TM gap above band 3 of a hexagonal photonic crystal of round rods, with plane group p6

Light in the plane of an infinite crystal obeys −∇²E = (2πν)² εE, for the field perpendicular to the plane, where ν is 1 over the vacuum wavelength. The cell is spanned by two unit vectors 120° apart. With centres in fractional coordinates, ε = 16 in discs of radius 0.09 centred at (7/60, 0.45), (1/3, 53/60), (0.45, 1/3), (0.55, 2/3), (2/3, 7/60) and (53/60, 0.55); and ε = 1 elsewhere. Bound max ν₃(k) and min ν₄(k) over the Brillouin zone.

Bounds, including that on |k|, are rounded outwards (lower ones down, upper ones up). So are the percentages that bound gap/midgap, which come from the printed bounds on ν.

Wave vectors are listed in the reciprocal basis, so exp(2πi G·r) is periodic for integers G = (h, j), and |G|² = (4/3)[h² + hj + j²]. The discs fill f = 6×π×0.09²/(√3/2) ≈ 0.1763 of the cell. So ε has mean 3.645 and Fourier coefficients 15 × f F S, where F = 2J₁(x)/x at x = 2π|G| × radius, and S is the mean of exp(−2πi G·r) over the centres. These are the first few, with each entry calculated from unrounded values:

G | G² | x | F | S | coefficient
(1, 0) | 4/3 | 0.65 | 0.948 | −0.236 | −0.591
(1, 1) | 4 | 1.13 | 0.848 | −0.166 | −0.372
(2, 0) | 16/3 | 1.31 | 0.801 | 0.138 | 0.292
(1, 2) | 28/3 | 1.73 | 0.671 | 0.849 | 1.505
(2, 1) | 28/3 | 1.73 | 0.671 | −0.418 | −0.741
(3, 0) | 12 | 1.96 | 0.591 | −0.059 | −0.091
(2, 2) | 16 | 2.26 | 0.483 | −0.386 | −0.493

Write [g] for a function's matrix in the kept plane waves. Ritz's method, with [ε], gives upper bounds. By Cauchy–Schwarz, multiplication by a positive g is at least the operator that is [1/g]⁻¹ on those waves and 0 on the rest. Apply that to g = c − ε, with a constant c > 16. The omitted waves then decouple and see ε = c. So replacing [ε] by c − [1/g]⁻¹ gives lower bounds, so long as each omitted wave has |k + G|² ≥ cν².

Symmetry and time reversal leave 1/6 of the zone, a triangle with corners Γ = (0, 0), K′ = (2/3, −1/3) and K = (1/3, 1/3). There |k| ≤ 0.6667, so c = (least omitted |G| − 0.6667)²/0.59², rounded down, serves up to ν = 0.59. Where a coarse search puts the edges:

waves | next G² | c | ν₃ at Γ | ν₄ at M = (1/2, 0) | time
13 | 16/3 | 7.75 | ≤ 0.504, no lower bound | ≤ 0.557, no lower bound | 3 ms
43 | 52/3 | 35.1 | [0.445, 0.478] | [0.478, 0.511] | 8 ms
121 | 48 | 112 | [0.4666, 0.4702] | [0.4995, 0.5032] | 35 ms
349 | 388/3 | 329 | [0.46910, 0.46977] | [0.50195, 0.50264] | 0.4 s

With 349 waves, the symmetry points and corners have:

k | vacuum ν² | ν₃ | ν₄
Γ | 0, 4/3 (×6) | [0.469, 0.470] | [0.507, 0.508]
M = (1/2, 0) | 1/3 (×2), 1 (×2) | [0.442, 0.444] | [0.501, 0.503]
K′ | 4/9 (×3), 16/9 (×3) | [0.376, 0.377] | [0.551, 0.553]

The quadratic form is convex in k. So on a triangle, the top Ritz value in the centre's three lowest states is greatest at a corner, and bounds ν₃ from above. Five triangles give ν₃ ≤ 0.4969:

corners | its ν there
Γ, (1/3, −1/6), (1/6, 1/6) | 0.4917, 0.4663, 0.4664
(1/6, 1/6), (1/3, −1/6), (1/3, 1/12) | 0.4519, 0.4784, 0.4422
(1/6, 1/6), (1/3, 1/12), K | 0.4409, 0.4421, 0.3818
(1/3, −1/6), (1/2, 0), K | 0.4969, 0.4485, 0.4141
(1/3, −1/6), K′, (1/2, 0) | 0.4427, 0.3824, 0.4648

For ν₄, take the lower-bound form, replace it by its tangent in k at the centre, and add a large penalty, of rank three, on its own three lowest states there. The least eigenvalue is then at most ν₄², and concave in k, so it's least at a corner. Five triangles give ν₄ ≥ 0.4802, as the worst cell keeps the better bound that the same test gave on a larger cell, from which it was cut:

corners | its ν there | bound kept from a larger cell
Γ, (1/3, −1/6), (1/6, 1/6) | 0.4925, 0.5051, 0.5038 | –
(1/6, 1/6), (1/3, −1/6), K | 0.5274, 0.4520, 0.5336 | 0.4802 on Γ, (1/3, −1/6), K
(1/3, −1/6), (1/2, 0), (1/3, 1/12) | 0.5130, 0.4961, 0.4951 | –
(1/3, −1/6), K′, (1/2, 0) | 0.5245, 0.5466, 0.4817 | –
(1/3, 1/12), (1/2, 0), K | 0.5092, 0.4865, 0.5448 | –

Now bisect the worst cell repeatedly, each half keeping its parent's bound if that is better.

triangles | max ν₃ ≤ | min ν₄ ≥ | gap/midgap ≥ | time
1 + 1 | 0.5213 | 0.4654 | not proved | 0.1 s
5 + 5 | 0.4969 | 0.4802 | not proved | 0.6 s
20 + 20 | 0.4713 | 0.4951 | 4.9% | 2.5 s
80 + 80 | 0.4698 | 0.5019 | 6.6% | 10 s

So 0.4698 < ν < 0.5019 has no TM mode. Conversely ν₃ ≥ 0.4691 at Γ and ν₄ ≤ 0.50264 at M = (1/2, 0), which encloses both edges and limits the ratio to 7.0%. Before rounding, the cutoff's uncertainty in those two levels makes up nearly all of the enclosures' combined width. Those two Ritz states hold 92% and 87% of their electric energy where ε = 16.

TE modes fill this gap: band 1 runs from 0 at Γ to above 0.513 at K′.

With 151 waves and other sizes:

radius | max ν₃ | min ν₄
0.075 | [0.523, 0.529] | [0.555, 0.561]
0.085 | [0.482, 0.488] | [0.515, 0.521]
0.095 | [0.449, 0.455] | [0.482, 0.488]
0.105 | [0.422, 0.426] | [0.454, 0.459]